Raising a lower bound with many small moment matrices: 3 electrons in 3 orbitals of HS···H···H with H1 1.44 Å from S and 1.17 Å from H4

The reacting complex HS···H···H, with H1 1.44 Å from S and 1.17 Å from H4, in a straight line. We keep 3 electrons in 3 atom-centred combinations of ROHF/6-31G orbitals of the doublet, and freeze the other 16. They are 1 = s(H1), 2 = sp(S→H1), 3 = s(H4).

Let a_p and b_p remove an up and a down electron from orbital p, and E_pq = a_p†a_q + b_p†b_q. Then H = Σ h_pq E_pq + ½ Σ (pq|rs) (E_pq E_rs − δ_qr E_ps) is defined by these rounded integrals, with h_pq = h_qp and (pq|rs) = (qp|rs) = (rs|pq). Any others are set to zero. That can drop small repulsion integrals, apart from their mean field, which we add to h. With that and the rounding, this H is only a model of the active space. Energies are in millihartree.
h11 = −1325, h22 = −1089, h33 = −1084, h12 = −332, h13 = −199, h23 = 21
(11|11) = 851, (11|22) = 399, (11|33) = 394, (22|22) = 555, (22|33) = 215, (33|33) = 681
(12|12) = 11, (13|13) = 8, (23|23) = 2
(11|12) = 20, (11|13) = −12, (11|23) = 4, (22|12) = 9, (22|13) = −8, (22|23) = 2, (33|12) = 3, (33|13) = −5, (33|23) = 18
(12|13) = −2

E₀ is the lowest energy of this finite-basis H for N↑ = 2 up and N↓ = 1 down electrons. Write u_p = a_p†a_p and d_p = b_p†b_p for the occupations. ⟨H⟩ is linear in the moments, the expectation values of normal-ordered products, which make up the reduced density matrices (RDMs). As H is real, we can take the state to be real, so that a product and its adjoint have the same moment. Minimizing ⟨H⟩ over all values of the moments that meet a chosen set of necessary conditions is a semidefinite program, and gives a lower bound (the variational 2-RDM method, or bootstrap).

The N-representability conditions that we impose are:
- Sum rules: ⟨(N↑ − 2)X⟩ = ⟨(N↓ − 1)X⟩ = 0, where X is 1, a_p†a_q or b_p†b_q.
- Box bounds: a product of occupations has a moment between 0 and 1, and any other moment is within ±0.5.
- ⟨A†A⟩ ≥ 0 for each single operator A that is a product of one or two creators or annihilators.
- The square O†O has ⟨O†O⟩ ≥ 0 for every real combination O of the operators in a chosen basis, so that their moment matrix ⟨A†B⟩ is positive semidefinite. It has a block for each way of changing N↑ and N↓: a†a (with b†b and 1), a†b, b†a, aa, ba, bb, a†a†, a†b†, b†b†, a, b, a† and b†. Complete blocks give the P (pair), Q (hole pair) and G (particle–hole) conditions.

This H is small enough to diagonalize, so we do that first. To make a trial state, we take the main kets of the exact lowest state, and optimize and round their amplitudes. This trial state, which we don't normalize, gives an upper bound. In its kets, pq creates the singlet pair a_p†b_q† + a_q†b_p†, pp creates a_p†b_p†, and a lone p creates a_p†.
ψ = 50|22 3⟩ + 48|12 3⟩ + 40|11 3⟩ − 27|11 2⟩ + 22|22 1⟩ − 22|33 2⟩ − 18|13 2⟩ − 14|33 1⟩
Its energy is U ≈ −3073.111, and its correlation energy, counted from the determinant of its most occupied natural orbitals, is 21. The orbitals hold 0.95, 1.09 and 0.96 electrons. By the gap we mean U minus the lower bound, and by a gain or loss a rise or fall of the lower bound. We also solve with complete blocks beforehand, and use that bound and E₀ to judge our progress and decide when to stop.

We start with an empty basis. The bound is then −3739.

Small matrices are cheaper than large ones, so instead of enlarging that basis we now choose small sets of operators of one type, and require each set's own moment matrix to be positive semidefinite. Sets may overlap. A step can start a new set, extend one, or merge two, and its cost is the number of new entries below the diagonal. At each step we look for moves that would rule out the current minimizer, and shortlist them by cheap estimates that use ψ. We try each candidate by solving again, and keep the one that gains most for its cost. Those that we show or work through are picked afterwards: the best of each sort of move, and a random sample of the others. Choices are made before rounding, and ties or very near ties are broken arbitrarily. Gains, losses and computed bounds follow from the rounded gaps, so a very small gain or loss shows as zero. Moments, matrix entries, weights and other diagnostics are each rounded from unrounded values, so they can disagree in the last digits, or show as zero when small. Numbers are computed in floating point unless they are called proved. Proved bounds are rounded outwards, and the windows between them come from the printed numbers, as do percentages. By the minimizer we mean the optimal moments, taken near their analytic centre if they aren't unique.

Steps 1 to 19, showing only what we keep:
step | gap | choice | cost | gain
1 | 666 | start {b1†b2†, b1†b3†, b2†b3†} | 3 | 188
2 | 478 | start {a1†a2, a3†a2} | 1 | 59
3 | 419 | start {a1†a3, a2†a3} | 1 | 91
4 | 328 | start {a3†b2, a3†b3} | 1 | 20
5 | 308 | start {a1†b1†, a2†b1†} | 1 | 20
6 | 288.2 | start {a1†b1, a2†b1} | 1 | 86.5
7 | 201.7 | start {a2†a1, a3†a1} | 1 | 16.6
8 | 185.1 | start {b2a3, b3a3} | 1 | 33.4
9 | 151.7 | start {a2†b3, a3†b3} | 1 | 14.8
10 | 136.9 | add a1†b2† to {a1†b1†, a2†b1†} | 2 | 24.0
11 | 112.9 | start {a1†b2, a2†b1} | 1 | 9.1
12 | 103.8 | start {a1†b3, a3†b1} | 1 | 8.0
13 | 95.8 | start {a1†b3, a2†b3} | 1 | 5.9
14 | 89.9 | start {a1†b1, a3†b1} | 1 | 5.7
15 | 84.2 | start {a1†b1†, a3†b1†} | 1 | 17.3
16 | 66.9 | start {a1†b1, a3†b3} | 1 | 5.7
17 | 61.2 | start {b1a1, b3a1} | 1 | 5.4
18 | 55.8 | start {a1†b2, a3†b2} | 1 | 2.8
19 | 53.0 | merge {a1†b1, a3†b1} and {a1†b1, a3†b3} | 1 | 2.5

The dual solution is a certificate: it writes ⟨H⟩ as the bound plus nonnegative terms, such as weighted squares. A term's slack is its value in ψ, so the slacks add up to the gap and show where the bound, or ψ, falls short. In a tight certificate, an operator's square can therefore have a large weight only if the operator nearly annihilates ψ. A certificate's split into squares isn't unique, so squares that we quote in different places can come from different splits.

Step 20. The gap is 50.5. We try 21 candidates, and show 6.
Terms with most slack, taking at most one from each block: the square of a2†b1 − 0.88 a1†b2 with weight 13 has 7; the square of b2†b3† + 0.83 b1†b3† − 0.58 b1†b2† with weight 363 has 6.
The minimizer has ⟨d1a2†a3⟩ = −0.5 (−0.08 in ψ; coefficient 8 in ⟨H⟩, counting every term with this moment), ⟨d1⟩ = 0.49, ⟨u2d1⟩ = 0.40 and ⟨u3d1⟩ = 0.44. For O = a2†b1 − a3†b1,
⟨O†O⟩ = [⟨d1⟩ − ⟨u2d1⟩] + [⟨d1⟩ − ⟨u3d1⟩] + 2⟨d1a2†a3⟩ = 0.09 + 0.05 − 1.00 = −0.86, against 0.013 in ψ.
candidate | a violated O | ⟨O†O⟩ | in ψ | cost | gain
merge {a3†b2, a3†b3} and {a2†b3, a3†b3} | a2†b3 − a3†b2 | −1.0 | <0.01 | 1 | 2.0
merge {a1†b2, a2†b1} and {a1†b3, a3†b1} | a2†b1 − 0.8 a3†b1 + 0.7 a1†b3 | −1.4 | <0.01 | 4 | 7.9
add a3†b1 to {a1†b2, a2†b1} | a2†b1 − a3†b1 | −0.86 | 0.013 | 2 | 4.0
start {a1†b2, a3†b1} | a3†b1 + 0.9 a1†b2 | −0.75 | 0.025 | 1 | 1.7
start {a2†b1, a3†b1} | a2†b1 − a3†b1 | −0.86 | 0.013 | 1 | 1.7
start {b1a3, b3a3} | b3a3 − 0.5 b1a3 | −0.11 | 0.012 | 1 | 3.8
We start {b1a3, b3a3}.

Step 21. The gap is 46.7. We try 21 candidates, and show 6.
Slack in each block or other part of the certificate, leaving out any that rounds to zero: box bounds 15.7, a†a 0.6, a†b 17.3, ba 1.0, a†b† 6.5, b†b† 5.6.
The off-diagonal moments that lower the minimizer's energy most, relative to ψ, are ⟨b1†b3⟩ = 0.222 (0.192 in ψ; coefficient −398 in ⟨H⟩), ⟨u2b1†b2⟩ = −0.13 (0.30 in ψ; coefficient 18 in ⟨H⟩) and ⟨a1†b2†b1a2⟩ = −0.09 (0.24 in ψ; coefficient 22 in ⟨H⟩).
candidate | a violated O | ⟨O†O⟩ | in ψ | cost | gain
merge {a3†b2, a3†b3} and {a2†b3, a3†b3} | a2†b3 − a3†b2 | −1.0 | <0.01 | 1 | 2.0
add a3†b1 to {a1†b2, a2†b1} | a2†b1 − a3†b1 | −0.86 | 0.013 | 2 | 4.0
add a2†b1 to {a1†b3, a3†b1} | a2†b1 − a3†b1 | −0.86 | 0.013 | 2 | 4.0
start {a1†b1, a3†b2} | a3†b2 + 0.7 a1†b1 | −0.52 | 0.045 | 1 | 1.8
start {a2†b1, a2†b2} | a2†b1 − 0.9 a2†b2 | −0.72 | 0.001 | 1 | 2.1
start {b1a1, b3a2, b2a3} | b1a1 − b3a2 − 0.8 b2a3 | −2.1 | 0.07 | 3 | 4.8
We start {a2†b1, a2†b2}.

Step 22. The gap is 44.6. We try 21 candidates, and show 8.
The minimizer has ⟨d1a2†a3⟩ = −0.5 (−0.08 in ψ; coefficient 8 in ⟨H⟩), ⟨d1⟩ = 0.49, ⟨u2d1⟩ = 0.40 and ⟨u3d1⟩ = 0.44. For O = a2†b1 − a3†b1,
⟨O†O⟩ = [⟨d1⟩ − ⟨u2d1⟩] + [⟨d1⟩ − ⟨u3d1⟩] + 2⟨d1a2†a3⟩ = 0.09 + 0.05 − 1.00 = −0.86, against 0.013 in ψ.
candidate | a violated O | ⟨O†O⟩ | in ψ | cost | gain
merge {a1†b2, a2†b1} and {a2†b1, a2†b2} | a1†b2 − 0.9 a2†b1 + 0.9 a2†b2 | −0.43 | 0.14 | 1 | 10.2
add a2†b2 to {a1†b2, a2†b1} | a1†b2 − 0.9 a2†b1 + 0.9 a2†b2 | −0.43 | 0.14 | 2 | 10.2
add a3†b1 to {a1†b2, a2†b1} | a2†b1 − a3†b1 | −0.86 | 0.013 | 2 | 4.0
add a1†b2 to {a1†b3, a3†b1} | a3†b1 + 0.9 a1†b2 | −0.74 | 0.025 | 2 | 3.8
start {a1†b3, a2†b1} | a1†b3 + a2†b1 | −0.84 | 0.025 | 1 | 1.7
start {a2†b1, a3†b1} | a2†b1 − a3†b1 | −0.86 | 0.013 | 1 | 1.7
start {a2†b3, a3†b2} | a2†b3 − a3†b2 | −1.0 | <0.01 | 1 | 2.0
start {a1†b1†, a2†b3†, a3†b2†} | a3†b2† − 0.9 a1†b1† + 0.9 a2†b3† | −2.1 | 0.09 | 3 | 4.7
We merge {a1†b2, a2†b1} and {a2†b1, a2†b2}.

Step 23. The gap is 34.4. We try 19 candidates, and show 5.
candidate | a violated O | ⟨O†O⟩ | in ψ | cost | gain
merge {a3†b2, a3†b3} and {a2†b3, a3†b3} | a2†b3 − a3†b2 | −1.0 | <0.01 | 1 | 1.9
add a2†b1 to {a1†b3, a3†b1} | a1†b3 + 0.9 a2†b1 | −0.80 | 0.015 | 2 | 3.9
start {b1a1, b3a2} | b3a2 − 0.9 b1a1 | −0.70 | 0.086 | 1 | 1.5
start {b1a2, b2a2} | b2a2 − 0.8 b1a2 | −0.35 | 0.001 | 1 | 8.0
start {a2†b2†, a3†b2†} | a2†b2† − a3†b2† | −0.84 | 0.014 | 1 | 1.7
We start {b1a2, b2a2}.

Step 24. The gap is 26.41. We try 18 candidates, and show 9.
Off the diagonal, the energy is lowered most by ⟨a1†a3⟩ = 0.276 (0.253 in ψ; coefficient −398 in ⟨H⟩), ⟨u1b2†b3⟩ = −0.34 (0.08 in ψ; coefficient 8 in ⟨H⟩) and ⟨d1a2†a3⟩ = −0.5 (−0.08 in ψ; coefficient 8 in ⟨H⟩).
candidate | a violated O | ⟨O†O⟩ | in ψ | cost | gain
merge {a3†b2, a3†b3} and {a2†b3, a3†b3} | a2†b3 − a3†b2 | −1.0 | <0.01 | 1 | 1.97
merge {a1†b1†, a1†b2†, a2†b1†} and {a1†b1†, a3†b1†} | a3†b1† − 0.8 a1†b2† | −0.50 | 0.12 | 2 | 3.01
add a2†b1 to {a1†b3, a3†b1} | a1†b3 + 0.9 a2†b1 | −0.78 | 0.015 | 2 | 3.90
start {a3†a2, b2†b3} | a3†a2 + b2†b3 | −0.74 | 0.15 | 1 | 1.48
start {a1†b1, a2†b3} | a2†b3 + 0.7 a1†b1 | −0.53 | 0.080 | 1 | 1.74
start {a1†b1, a3†b2} | a3†b2 + 0.7 a1†b1 | −0.54 | 0.045 | 1 | 1.86
start {a2†b3, a3†b2} | a2†b3 − a3†b2 | −1.0 | <0.01 | 1 | 1.97
start {b2a2, b3a3} | b3a3 + 0.8 b2a2 | −0.62 | 0.16 | 1 | 1.63
start {a2†b2†, a3†b2†} | a2†b2† − a3†b2† | −0.81 | 0.014 | 1 | 1.62
We merge {a3†b2, a3†b3} and {a2†b3, a3†b3}.

Step 25. The gap is 24.44. We try 18 candidates, and show 8.
Slack by part: box bounds 11.5, a†a 0.6, a†b 7.3, ba 0.4, a†b† 3.1, b†b† 1.5.
Terms with most slack: the square of a3†b2 − 0.26 a3†b3 + 0.09 a2†b3 with weight 133 has 3.5; the square of a3†b1† + 0.59 a1†b1† with weight 361 has 2.2; 4.0(0.5 + ⟨a2†b3†b2a3⟩) has 1.7.
candidate | a violated O | ⟨O†O⟩ | in ψ | cost | gain
merge {a1†b1†, a1†b2†, a2†b1†} and {a1†b1†, a3†b1†} | a3†b1† − 0.8 a1†b2† | −0.50 | 0.12 | 2 | 3.01
add a1†b2 to {a1†b3, a3†b1} | a1†b3 − 0.8 a1†b2 | −0.61 | 0.025 | 2 | 3.78
add a2†b1 to {a1†b3, a3†b1} | a1†b3 + 0.9 a2†b1 | −0.78 | 0.015 | 2 | 3.90
start {a1†b1, a3†b2} | a3†b2 + 0.7 a1†b1 | −0.54 | 0.045 | 1 | 1.86
start {a1†b2, a1†b3} | a1†b3 − 0.8 a1†b2 | −0.61 | 0.025 | 1 | 1.63
start {a2†b2, a3†b3} | a3†b3 − 0.9 a2†b2 | −0.67 | 0.049 | 1 | 1.52
start {b1a1, b3a2} | b3a2 − 0.9 b1a1 | −0.66 | 0.086 | 1 | 1.47
start {b2a2, b3a2} | b3a2 − 0.9 b2a2 | −0.62 | 0.041 | 1 | 1.40
We add a2†b1 to {a1†b3, a3†b1}.

Step 26. The gap is 20.54. We try 18 candidates, and show 6.
candidate | a violated O | ⟨O†O⟩ | in ψ | cost | gain
add a2†b3 to {a1†b1, a2†b1} | a2†b3 + 0.7 a1†b1 | −0.53 | 0.080 | 2 | 1.87
add a1†b1 to {a1†b3, a2†b3} | a2†b3 + 0.7 a1†b1 | −0.53 | 0.080 | 2 | 1.79
add a1†b1 to {a1†b2, a3†b2} | a3†b2 + 0.7 a1†b1 | −0.54 | 0.045 | 2 | 2.06
start {a1†b1, a2†b2, a2†b3} | a2†b3 + 0.7 a1†b1 + 0.7 a2†b2 | −1.2 | <0.01 | 3 | 3.41
start {a1†b1, a3†b2} | a3†b2 + 0.7 a1†b1 | −0.54 | 0.045 | 1 | 1.86
start {b2a2, b3a2} | b3a2 − 0.9 b2a2 | −0.62 | 0.041 | 1 | 1.40
We start {a1†b1, a3†b2}.

Step 27. The gap is 18.68. We try 18 candidates, and show 6.
Off the diagonal, the energy is lowered most by ⟨a1†a3⟩ = 0.277 (0.253 in ψ; coefficient −398 in ⟨H⟩), ⟨u1b2†b3⟩ = −0.34 (0.08 in ψ; coefficient 8 in ⟨H⟩), ⟨b1†b3⟩ = 0.200 (0.192 in ψ; coefficient −398 in ⟨H⟩) and ⟨u1b1†b2⟩ = 0.14 (0.19 in ψ; coefficient 40 in ⟨H⟩).
candidate | a violated O | ⟨O†O⟩ | in ψ | cost | gain
merge {a2†b3, a3†b2, a3†b3} and {a1†b1, a3†b2} | a2†b3 + 0.7 a1†b1 | −0.53 | 0.080 | 2 | 1.74
add a3†b2† to {a1†b1†, a3†b1†} | a3†b2† − 0.9 a1†b1† | −0.57 | 0.080 | 2 | 1.98
start {a3†a1, b1†b2} | a3†a1 − 0.8 b1†b2 | −0.40 | 0.21 | 1 | 1.05
start {a3†a2, b3†b2} | a3†a2 + 0.8 b3†b2 | −0.40 | 0.27 | 1 | 1.05
start {a1†b1, a2†b3} | a2†b3 + 0.7 a1†b1 | −0.53 | 0.080 | 1 | 1.74
start {a2†b3†, a3†b2†} | a3†b2† + 0.9 a2†b3† | −0.52 | 0.20 | 1 | 1.19
We start {a1†b1, a2†b3}.

Step 28. The gap is 16.94. We try 19 candidates, and show 6.
Terms with most slack: the square of a3†b2 − 0.27 a3†b3 + 0.1 a2†b3 with weight 115 has 3.0; the square of a3†b1† + 0.59 a1†b1† with weight 361 has 2.2.
The minimizer has ⟨a2†b3†b2a3⟩ = −0.5 (−0.07 in ψ; coefficient 4 in ⟨H⟩), ⟨d2⟩ = 0.40, ⟨d3⟩ = 0.12, ⟨u2d2⟩ = 0.21 and ⟨u3d3⟩ = 0.04. For O = a3†b3 − 0.9 a2†b2,
⟨O†O⟩ = [⟨d3⟩ − ⟨u3d3⟩] + 0.81[⟨d2⟩ − ⟨u2d2⟩] + 1.8⟨a2†b3†b2a3⟩ = 0.08 + 0.15 − 0.90 = −0.67, against 0.049 in ψ.
candidate | a violated O | ⟨O†O⟩ | in ψ | cost | gain
add a2†b2 to {a2†b3, a3†b2, a3†b3} | a3†b3 − 0.9 a2†b2 | −0.67 | 0.049 | 3 | 6.55
add a1†b2 to {a1†b3, a2†b1, a3†b1} | a1†b3 − 0.8 a1†b2 | −0.61 | 0.025 | 3 | 3.67
add a3†b2† to {a1†b1†, a3†b1†} | a3†b2† − 0.9 a1†b1† | −0.57 | 0.080 | 2 | 1.98
start {a1†b2, a1†b3} | a1†b3 − 0.8 a1†b2 | −0.61 | 0.025 | 1 | 1.62
start {a2†b2, a3†b3} | a3†b3 − 0.9 a2†b2 | −0.67 | 0.049 | 1 | 1.52
start {b3a2, b2a3} | b3a2 + 0.8 b2a3 | −0.44 | 0.19 | 1 | 1.18
We add a2†b2 to {a2†b3, a3†b2, a3†b3}.

Step 29. The gap is 10.39. We try 19 candidates, and show 8.
Slack by part: box bounds 1.6, a†b 4.6, ba 0.2, a†b† 3.0, b†b† 1.0.
Terms with most slack: the square of a3†b1† + 0.58 a1†b1† with weight 369 has 2.1; the square of a3†b2 − 0.27 a3†b3 + 0.26 a2†b3 − 0.16 a2†b2 with weight 133 has 1.8; 4.0(0.5 − ⟨a1†b1†b2a3⟩) has 1.6.
candidate | a violated O | ⟨O†O⟩ | in ψ | cost | gain
merge {a1†b2, a3†b2} and {a1†b3, a2†b1, a3†b1} | a3†b1 + 0.9 a1†b2 − 0.3 a1†b3 + 0.1 a2†b1 | −0.75 | 0.004 | 6 | 2.58
add a3†b1 to {a1†b2, a3†b2} | a3†b1 + 0.9 a1†b2 | −0.67 | 0.025 | 2 | 1.71
add a1†b2 to {a1†b3, a2†b1, a3†b1} | a3†b1 + 0.9 a1†b2 | −0.67 | 0.025 | 3 | 2.39
add a2†b1† to {a1†b1†, a3†b1†} | a1†b1† + 0.8 a3†b1† + 0.7 a2†b1† | −0.049 | 0.0005 | 2 | 5.87
start {a3†a1, b1†b2} | a3†a1 − 0.8 b1†b2 | −0.41 | 0.21 | 1 | 1.06
start {a1†b2, a3†b1} | a3†b1 + 0.9 a1†b2 | −0.67 | 0.025 | 1 | 1.55
start {b1†a2, b1†a3, b2†a1} | b2†a1 + 0.8 b1†a3 + 0.4 b1†a2 | −0.39 | 0.18 | 3 | 1.04
start {b1a1, b1a3, b2a3} | b1a1 − b2a3 + 0.4 b1a3 | −0.60 | 0.20 | 3 | 1.54
We add a2†b1† to {a1†b1†, a3†b1†}.

Step 30. The gap is 4.52. We try 20 candidates, and show 6.
Off the diagonal, the energy is lowered most by ⟨b1†b3⟩ = 0.199 (0.192 in ψ; coefficient −398 in ⟨H⟩), ⟨a1†b1†b2a3⟩ = 0.5 (0.10 in ψ; coefficient −4 in ⟨H⟩), ⟨u1b1†b2⟩ = 0.16 (0.19 in ψ; coefficient 40 in ⟨H⟩) and ⟨a1†b1†b3a3⟩ = −0.05 (0.05 in ψ; coefficient 16 in ⟨H⟩).
candidate | a violated O | ⟨O†O⟩ | in ψ | cost | gain
merge {a1†b1, a2†b1} and {a1†b3, a2†b1, a3†b1} | a1†b3 − a3†b1 − 0.6 a1†b1 | −0.17 | 0.007 | 2 | 0.88
add b1a1 to {b2a3, b3a3} | b1a1 − 0.8 b2a3 | −0.40 | 0.25 | 2 | 1.98
add b1a1 to {b1a3, b3a3} | b3a3 + 0.5 b1a1 − 0.5 b1a3 | −0.060 | 0.034 | 2 | 0.90
start {a3†a1, b1†b2} | a3†a1 − 0.8 b1†b2 | −0.42 | 0.21 | 1 | 1.11
start {a1†b2, a3†b1} | a3†b1 + 0.9 a1†b2 | −0.70 | 0.025 | 1 | 1.59
start {a1†b1†, a3†b2†} | a3†b2† − 0.9 a1†b1† | −0.64 | 0.080 | 1 | 1.45
We start {a1†b2, a3†b1}.

Step 31. The gap is 2.925. We try 20 candidates, and show 9.
Off the diagonal, the energy is lowered most by ⟨b1†b3⟩ = 0.198 (0.192 in ψ; coefficient −398 in ⟨H⟩), ⟨u1b1†b2⟩ = 0.16 (0.19 in ψ; coefficient 40 in ⟨H⟩) and ⟨a1†b1†b3a3⟩ = −0.05 (0.05 in ψ; coefficient 16 in ⟨H⟩).
candidate | a violated O | ⟨O†O⟩ | in ψ | cost | gain
merge {a1†b1, a2†b1} and {a1†b3, a2†b1, a3†b1} | a1†b3 − a3†b1 − 0.6 a1†b1 | −0.17 | 0.007 | 2 | 0.890
merge {a1†b1, a2†b1} and {a1†b1, a3†b2} | a3†b2 + 0.9 a2†b1 + 0.8 a1†b1 | −0.12 | 0.002 | 1 | 0.000
merge {a1†b2, a3†b2} and {a1†b1, a3†b2} | a1†b2 − 0.8 a1†b1 | −0.056 | 0.0006 | 1 | 0.230
merge {a1†b3, a2†b1, a3†b1} and {a1†b2, a3†b1} | a1†b3 − 0.9 a2†b1 − 0.8 a1†b2 | −0.20 | 0.025 | 2 | 0.821
merge {b1a1, b3a1} and {b1a3, b3a3} | b3a3 + 0.5 b1a1 − 0.5 b1a3 | −0.060 | 0.034 | 4 | 0.934
add a2†b1 to {a1†b3, a2†b3} | a2†b3 + 0.9 a1†b3 − 0.7 a2†b1 | −0.093 | 0.088 | 2 | 0.728
add b1a1 to {b1a3, b3a3} | b3a3 + 0.5 b1a1 − 0.5 b1a3 | −0.060 | 0.034 | 2 | 0.911
start {a2†a1, u2, b1†b3} | b1†b3 + 0.9 a2†a1 − 0.7 u2 | −0.17 | 0.062 | 3 | 0.606
start {a1†b1, a1†b3, a3†b1} | a1†b3 − a3†b1 − 0.6 a1†b1 | −0.17 | 0.007 | 3 | 0.889
We add b1a1 to {b1a3, b3a3}.

Step 32. The gap is 2.014. We try 24 candidates, and show 6.
Terms with most slack: the square of a1†b1† + 0.65 a2†b1† + 0.32 a1†b2† with weight 53 has 0.9; the square of b1†b2† − 0.89 b2†b3† − 0.58 b1†b3† with weight 70 has 0.8.
Off the diagonal, the energy is lowered most by ⟨u1b1†b2⟩ = 0.16 (0.19 in ψ; coefficient 40 in ⟨H⟩), ⟨b1†b3⟩ = 0.1952 (0.1925 in ψ; coefficient −398 in ⟨H⟩), ⟨u3b2†b3⟩ = 0.126 (0.137 in ψ; coefficient 36 in ⟨H⟩) and ⟨b2†b3⟩ = 0.159 (0.167 in ψ; coefficient 42 in ⟨H⟩).
candidate | a violated O | ⟨O†O⟩ | in ψ | cost | gain
merge {a1†b1, a2†b1} and {a1†b2, a2†b1, a2†b2} | a1†b1 − a1†b2 + 0.4 a2†b2 | −0.077 | 0.0008 | 2 | 0.837
add a3†b2 to {a1†b1, a2†b1} | a3†b2 + 0.9 a2†b1 + 0.8 a1†b1 | −0.12 | 0.002 | 2 | 0.000
add a3†b1 to {a1†b1, a3†b2} | a3†b1 + a3†b2 + 0.7 a1†b1 | −0.067 | 0.0006 | 2 | 0.216
add a1†b1 to {a1†b2, a3†b1} | a1†b2 − 0.8 a1†b1 | −0.054 | 0.0006 | 2 | 0.221
add b1a3 to {b2a3, b3a3} | b2a3 − 0.9 b1a3 | −0.041 | 0.018 | 2 | 0.479
start {a1†b1, a1†b2} | a1†b2 − 0.8 a1†b1 | −0.054 | 0.0006 | 1 | 0.221
We merge {a1†b1, a2†b1} and {a1†b2, a2†b1, a2†b2}.

Step 33, showing only what we keep:
step | gap | choice | cost | gain
33 | 1.177 | merge {b2a3, b3a3} and {b1a1, b1a3, b3a3} | 2 | 0.346

We stop here to keep the program small. We end with 18 sets and 43 entries, for which the bound is −3073.942 and the gap is 0.831:
set | loss if removed
a1†a2, a3†a2 | 0.000
a1†a3, a2†a3 | 0.000
a2†a1, a3†a1 | 0.000
a1†b3, a2†b3 | 0.009
a1†b2, a3†b2 | 2.47
a1†b1, a3†b1, a3†b3 | 39.9
a1†b3, a2†b1, a3†b1 | 2.28
a1†b1, a3†b2 | 1.532
a1†b1, a2†b3 | 1.696
a2†b2, a2†b3, a3†b2, a3†b3 | 30.6
a1†b2, a3†b1 | 0.302
a1†b1, a1†b2, a2†b1, a2†b2 | 108.4
b1a1, b3a1 | 3.33
b1a2, b2a2 | 9.28
b1a1, b1a3, b2a3, b3a3 | 16.21
a1†b1†, a1†b2†, a2†b1† | 0.000
a1†b1†, a2†b1†, a3†b1† | 10.94
b1†b2†, b1†b3†, b2†b3† | 2.85
Merging all the sets of each type would take 81 entries and leave a gap of 0.019.

Completing every block, which gives all of P, Q and G, would leave a gap of 0.019. Adding the T1 and T2 conditions as well, ⟨O†O + OO†⟩ ≥ 0 for every cubic O, would leave 0.019.

For a proof in whole numbers, we take the conditions that we chose, and leave out operators or split blocks wherever that loses little. We then search for whole numbers near their sum-of-squares certificate for 40⟨H⟩, by lattice reduction and simulated annealing. Each Gram matrix Z below is given by its lower triangle. It is positive semidefinite, since in Gaussian elimination every pivot is positive, and so Σ Z_AB ⟨A†B⟩ ≥ 0.

a2†b3: 841
a1†b3: 601 430
Pivots: 841, 0.51

a3†b2: 278
a1†b2: 120 52
Pivots: 278, 0.20

a3†b1: 26704
a3†b3: −7069 9168
a1†b1: 8593 −320 3289
Pivots: 26704, 7297, 0.24

a3†b1: 1947
a2†b1: −1240 878
a1†b3: 126 80 301
Pivots: 1947, 88, 1.9

a3†b2: 229
a1†b1: 80 28
Pivots: 229, 0.05

a2†b3: 359
a1†b1: 80 18
Pivots: 359, 0.17

a3†b2: 16293
a2†b3: −80 10020
a3†b3: 93 −8429 7094
a2†b2: −7789 80 −80 3724
Pivots: 16293, 10020, 3.3, 0.18

a3†b1: 189
a1†b2: 96 49
Pivots: 189, 0.24

a2†b1: 33972
a2†b2: −11276 9017
a1†b1: 12360 −440 7357
a1†b2: −440 361 −434 580
Pivots: 33972, 5274, 317, 0.16

b3a1: 322
b1a1: −160 80
Pivots: 322, 0.50

b2a2: 14649
b1a2: −11282 8689
Pivots: 14649, 0.11

b3a3: 18599
b1a3: −6949 2599
b2a3: 653 −246 25
b1a1: 446 −167 16 11
Pivots: 18599, 2.7, 0.55, 0.25

a1†b1†: 15903
a2†b1†: 12439 9732
a3†b1†: 8480 6629 4529
Pivots: 15903, 2.5, 1.1

b1†b2†: 1806
b2†b3†: −1531 1299
b1†b3†: −987 838 541
Pivots: 1806, 1.1, 0.11

Sum rules: (N↑ − 2)(−34611 + 11220 u1 + 240 a1†a2 − 640 a1†a3 + 4300 u2 + 480 a2†a3 + 4220 u3 + 37472 d1 + 732 b1†b2 − 640 b1†b3 + 25375 d2 + 320 b2†b3 + 24903 d3) + (N↓ − 1)(−19927 − 8734 u1 + 1442 a1†a2 − 400 a1†a3 − 5083 u2 − 15418 a2†a3 − 16844 d1 − 1436 b1†b2 − 3702 b1†b3 − 24520 d2 + 2454 b2†b3 − 23383 d3)
Subtract the averages of all these from 40⟨H⟩. For example, these coefficients of 40⟨H⟩ split as follows:
⟨a1†a2⟩: −26560 = −24878 (a†b†) − 1682 (sum rules)
⟨a1†a3⟩: −15920 = −16960 (a†b†) + 1040 (sum rules)
⟨a2†a3⟩: 1680 = −13258 (a†b†) + 14938 (sum rules)
⟨b1†b2⟩: −26560 = −23420 (a†b) − 1676 (b†b†) − 1464 (sum rules)
⟨b1†b3⟩: −15920 = −14138 (a†b) − 3062 (b†b†) + 1280 (sum rules)
⟨b2†b3⟩: 1680 = 346 (a†b) + 1974 (b†b†) − 640 (sum rules)
⟨u1b1†b2⟩: 1600 = 868 (a†b) + 732 (sum rules)
⟨d1a1†a2⟩: 1600 = −24720 (a†b) + 24878 (a†b†) + 1442 (sum rules)
⟨a1†b2†b1a2⟩: 880 = 880 (a†b)
⟨u2b1†b2⟩: 720 = 22552 (a†b) − 22564 (ba) + 732 (sum rules)
The remainder is −122959 + 55078⟨d1d2⟩ + 55126⟨d1d3⟩ + 55124⟨d2d3⟩, which by the box bounds is at least −122959.
So E₀ ≥ −122959/40. The computed bound was −3073.942, so this shorter proof gives up 0.033.

With the trial state, we have proved −3073.975 ≤ E₀ ≤ −3073.110, a window of 0.865, or 4.1% of ψ's correlation energy. Our earlier diagonalization gave E₀ ≈ −3073.129, so the lower bound is off by 0.846 and the upper by 0.019.